Lowest energy at 3 flux quanta per cell in a rectangular lattice with plane group p2mg

A spinless charge in the infinite plane has H = (−i∇ − A)² + V, with

V = −0.1 C₁ + 0.2 C₂
C₁ = cos y
C₂ = sin x sin y

The coordinates are the phases bᵢ·r of the cell's reciprocal basis, so ∇² = ∂x² + 0.75∂y², with energies in units of ħ²b₁²/2m. Reciprocal vectors G = (h, j) have integer entries, and |G|² = h² + 0.75j². Lengths are in units of 1/b₁. The field B = curl A is uniform, and B times the cell's area is 2π × 3. Bound the bottom E₀ of the spectrum.

Bounds are rounded outwards (lower ones down, upper ones up) unless marked ≈, and the factors exp(−X/2) and √(1 − exp(−X)) below are rounded up. Percentages come from the printed numbers.

The cell's area is 4π²/√0.75, so B ≈ 0.4134967, and without V the Landau levels are (2n + 1)B. Term by term V ≥ −(0.1×1 + 0.2×1) = −0.3, and subdividing the cell proves V ≥ v = −0.224. Hence E₀ ≥ B + v ≥ 0.1894. By the diamagnetic inequality, E₀ is also at least its value with no field, which plane waves put above −0.0123. To mix the two, let K = (−i∇ − A)² ≥ B and write H = 0.9K + (0.1K + V). The bracket is at least the bottom of −0.1∇² + V, which plane waves put above −0.0804. So E₀ ≥ 0.9B − 0.0804 ≥ 0.2917, better than either.

Let P project on the lowest Landau level. It turns a wave exp(iG·r) into exp(−X/2) times a unitary, with X = |G|²/2B. These are the waves of V and V²:

wave | G² | sum of coefficients' sizes ≤ | X | exp(−X/2) ≤
C₁ | 0.75 | 1 | 0.9069 | 0.636
C₂ | 1.75 | 1 | 2.116 | 0.348
C₃ = cos 2y | 3 | 1 | 3.628 | 0.164
C₄ = cos 2x | 4 | 1 | 4.837 | 0.090
C₅ = sin x sin 2y | 4 | 1 | 4.837 | 0.090
C₆ = cos 2x cos 2y | 7 | 1 | 8.46 | 0.015

So ‖PVP‖ ≤ 0.1×0.636 + 0.2×0.348 = 0.1332. Each wave leaks out of the level with amplitude √(1 − exp(−X)), so the squared coupling to higher levels is at most (0.1×0.773 + 0.2×0.938)² ≤ 0.0702. It's also at most ‖PV²P‖, and
V² = 0.015 − 0.005 C₃ − 0.01 C₄ − 0.02 C₅ + 0.01 C₆
makes that at most 0.015 + 0.005×0.164 + 0.01×0.09 + 0.02×0.09 + 0.01×0.015 ≤ 0.0187. The two blocks of H are at least B − 0.1332 ≥ 0.28029 and 3B + v ≥ 1.01649. The 2×2 matrix with that diagonal and squared coupling 0.0187 gives E₀ ≥ 0.2557, which is no improvement. From above, the level's Gaussian state damps each wave by exp(−X). Centred at (1/2, 11/6)π, where C₁ ≈ 0.866 and C₂ ≈ −0.500, it gives E₀ ≤ 0.3665.

The unitaries for (1, 0) and (0, 1) commute up to exp(±2πi × 1/3), so they reduce to 3×3 clock and shift matrices, times phases exp(iθ₁) and exp(iθ₂). Now let P keep N levels. At each θ, Ritz's method gives an upper bound. Any E < (2N + 1)B + v is a lower one if no eigenvalue falls below it on subtracting [PV²P − (PVP)²]/[(2N + 1)B + v − E] (Schur). The best state's energy is stationary in θ, so a grid of half-spacing δ misses it by at most ½Σ|V(G)|(|h| + |j|)²δ² ≈ 0.450δ², an allowance that the lower bounds include.

N | (2N + 1)B + v | E₀ ≥ | E₀ ≤ | width/(B − E₀) | allowance for θ | time
1 | 1.02 | 0.3210 | 0.3337 | 15% | 0.00017 | 0.6 s
2 | 1.84 | 0.3271 | 0.3318 | 5.6% | 1.9×10⁻⁵ | 1.1 s
4 | 3.50 | 0.32895 | 0.32971 | 0.90% | 1.9×10⁻⁵ | 1.6 s
8 | 6.81 | 0.329028 | 0.329052 | 0.028% | 1.9×10⁻⁵ | 2.6 s

So 0.329028 ≤ E₀ ≤ 0.329052, and the lattice lowers the energy by between 0.084444 and 0.084469. The lowest level's upper bound alone finds 94% of the proved 0.084444. At other fields:

flux quanta | B | E₀ | B − E₀
0 | 0 | [−0.0123, −0.0122] | [0.0122, 0.0123]
2 | 0.27566 | [0.2047, 0.2052] | [0.0704, 0.0710]
3 | 0.4134967 | [0.329028, 0.329052] | [0.084444, 0.084469]
6 | 0.82699 | [0.7105, 0.7110] | [0.1159, 0.1165]